Electrons at fillings 2/11, 2/7 and 1/2 of the n = 1 Landau level, above a metal gate

Spin-polarized electrons on the infinite plane are confined to the n = 1 Landau level, with ν particles per flux quantum. Lengths are in magnetic lengths ℓ, and energies in e²/ℓ. A metal plane at distance 0.6 gives each charge an opposite image. The pair potential is v(r) = 1/r − 1/√(r² + 1.44), with transform v̂(k) = 2π(1 − exp(−1.2k))/k. The level's form factor is F = 1 − (1/2)x, with x = k². We bound ε, the least interaction energy per particle less the uniform mean field, in this projected model.

Bounds are rounded outwards: lower ones and their terms down, and upper ones (the trial states' energies) up. Gaps and percentages come from the printed numbers.

The guiding centres Rⱼ have a structure factor s = ⟨|Σⱼ exp(ik·Rⱼ)|²⟩/N ≥ 0, averaged over angles and without the mean density's peak. Write x = k² and [f] = ∫s f exp(−x/2) dx. A particle has on average aₘ = 2ν − 2(−1)ᵐ + [Lₘ] ≥ 0 partners of relative angular momentum m, with Laguerre's Lₘ(x). The statistics make aₘ = 0 for even m. With U = (1 − (1/2)x)² v̂/(4π), ε = ε₀ + [U]/2, where ε₀ = −½∫U exp(−x/2) dx = −0.24686, rounded down. Since s ≥ 0, any W ≤ U has [W] ≤ [U]. A certificate is a W whose moment the constraints bound from below. Interval arithmetic proves each inequality for all x > 0.

Those are the pair constraints. For three-fermion operators O, ⟨O†O + OO†⟩ ≥ 0 gives matrix conditions on the same unknowns. T2 is for a pair with odd m and a hole with angular momentum j about it, up to some m + j. Its diagonal is aₘ/4 + [ψ] ≥ 1, where ψ = 2(i!/(i + l)!) xˡ Lᵢ⁽ˡ⁾(x)² exp(−x/2), i = min(m, j) and l = |m − j|. T1 is for three particles, up to some total angular momentum, and starts with 3a₁ + a₃ ≥ 16 − 16/(3ν).

ν = 2/11.
W = 0.137L₀ + 0.027L₁ + 0.106L₂ + 0.018L₃ = 0.288 − 0.293x + 0.16x²/2 − 0.018x³/6 ≤ U

x | 0.5 | 1 | 1.7 | 4 | 7.5 | 10 | 15
U | 0.2275 | 0.0874 | 0.0068 | 0.2273 | 1.329 | 2.473 | 5.402
W | 0.1611 | 0.0720 | 0.0064 | 0.2040 | 1.325 | 2.358 | 3.768

So [W] = 0.396 − 0.576ν + 0.027a₁ + 0.018a₃, and ε ≥ −0.24686 + 0.14563 = −0.10123.

ν = 2/7.
W = 0.1047L₀ + 0.0058L₁ + 0.0955L₂ + 0.0123L₃ = 0.2183 − 0.2337x + 0.1324x²/2 − 0.0123x³/6 ≤ U

x | 0.5 | 1 | 2.2 | 4 | 8.5 | 15
U | 0.2275 | 0.0874 | 0.0028 | 0.2273 | 1.757 | 5.402
W | 0.1177 | 0.0488 | 0.0027 | 0.2115 | 1.756 | 4.689

So [W] = 0.3642 − 0.4366ν + 0.0058a₁ + 0.0123a₃, and ε ≥ −0.24686 + 0.11972 = −0.12714.

ν = 1/2. Use T2 for m = 1 and j = 2, with ψ = x(2 − x)² exp(−x/2). The optimum with pair constraints alone violates it, with a₁/4 + [ψ] = 0.700.
W = 0.1042L₀ + 0.0168L₁ + 0.0876L₂ + 0.007L₃ + 0.0276ψ = 0.2156 − 0.213x + 0.1086x²/2 − 0.007x³/6 + 0.0276ψ ≤ U

x | 0.5 | 1 | 1.6 | 4 | 6.7 | 11.7 | 15
U | 0.2275 | 0.0874 | 0.0123 | 0.2273 | 1.019 | 3.382 | 5.402
W | 0.1467 | 0.0725 | 0.0122 | 0.2175 | 1.018 | 3.376 | 5.339

So [W] = 0.1656 + 0.0037a₃ + 0.0276(a₁/4 + [ψ] − 1) + 0.0033(3a₁ + a₃ − 16/3), and ε ≥ −0.24686 + 0.08280 = −0.16406.

Upper bounds come from Hartree–Fock states. Uniform occupation gives νε₀, and each density wave adds its direct energy less its exchange. One crystal that converged poorly is left out.

State | ν = 2/11 | ν = 2/7 | ν = 1/2
uniform occupation | −0.0448 | −0.0705 | −0.1234
stripes | −0.0747 (period 5.1) | −0.1022 (period 4.9) | −0.1479 (period 5)
triangular Wigner crystal | −0.0847 | −0.1080 | −0.1420
triangular crystal of 2-particle bubbles | −0.0583 | −0.0998 | −0.1485
triangular crystal of 3-particle bubbles | – | – | −0.1453

Optimized lower bounds follow, first from the pair constraints up to a given m, and last with one group of them left out.

Constraints | ν = 2/11 | ν = 2/7 | ν = 1/2 | Time
s ≥ 0 alone | −0.2469 | −0.2469 | −0.2469 | –
m ≤ 1 | −0.2469 | −0.2469 | −0.2469 | 0.04 s
m ≤ 3 | −0.1005 | −0.1271 | −0.1694 | 0.05 s
m ≤ 5 | −0.0909 | −0.1253 | −0.1692 | 0.06 s
m ≤ 7 | −0.0895 | −0.1246 | −0.1692 | 0.07 s
m ≤ 11 | −0.0893 | −0.1243 | −0.1687 | 0.09 s
m ≤ 15 | −0.0893 | −0.1241 | −0.1684 | 0.1 s
m ≤ 19 | −0.0893 | −0.1241 | −0.1684 | 0.1 s
pairs and T1 to 15 | −0.0893 | −0.1241 | −0.1606 | 0.3 s
pairs and T2 to 4 | −0.0893 | −0.1241 | −0.1635 | 0.2 s
pairs and T2 to 10 | −0.0892 | −0.1203 | −0.1599 | 0.3 s
pairs and T1 to 15 and T2 to 16 | −0.0890 | −0.1189 | −0.1582 | 1.3 s
m ≤ 19 without the statistics' zeros | −0.0893 | −0.1249 | −0.1692 | –
m ≤ 19 without aₘ ≥ 0 | −0.1198 | −0.1360 | −0.1692 | –

With gaps relative to the best trial state's gain over uniform occupation:
At ν = 2/11, −0.0890 ≤ ε ≤ −0.0847 (11%); T1 and T2 close 6.5% of the gap that pairs leave.
At ν = 2/7, −0.1189 ≤ ε ≤ −0.1080 (29%); T1 and T2 close 32% of the gap that pairs leave.
At ν = 1/2, −0.1582 ≤ ε ≤ −0.1485 (39%); T1 and T2 close 51% of the gap that pairs leave.

The first amplitudes at the relaxations' optima are uncertified, and 0 means under 0.0005.

m | 1 | 3 | 5 | 7
pseudopotential Vₘ | 0.0737 | 0.0459 | 0.0143 | 0.00721
ν = 2/11: aₘ with pair constraints | 0 | 0 | 0 | 0
with T1 and T2 | 0 | 0 | 0 | 0.57
in the best trial state | 0.01 | 0.09 | 0.46 | 1.09
ν = 2/7: aₘ with pair constraints | 0 | 0 | 2.73 | 3.58
with T1 and T2 | 0.21 | 0 | 2.83 | 1.55
in the best trial state | 0.14 | 0.89 | 1.82 | 1.74
ν = 1/2: aₘ with pair constraints | 1.49 | 0 | 5.08 | 1.71
with T1 and T2 | 1.52 | 0.86 | 3.21 | 2.06
in the best trial state | 1.46 | 1.64 | 2.28 | 2.47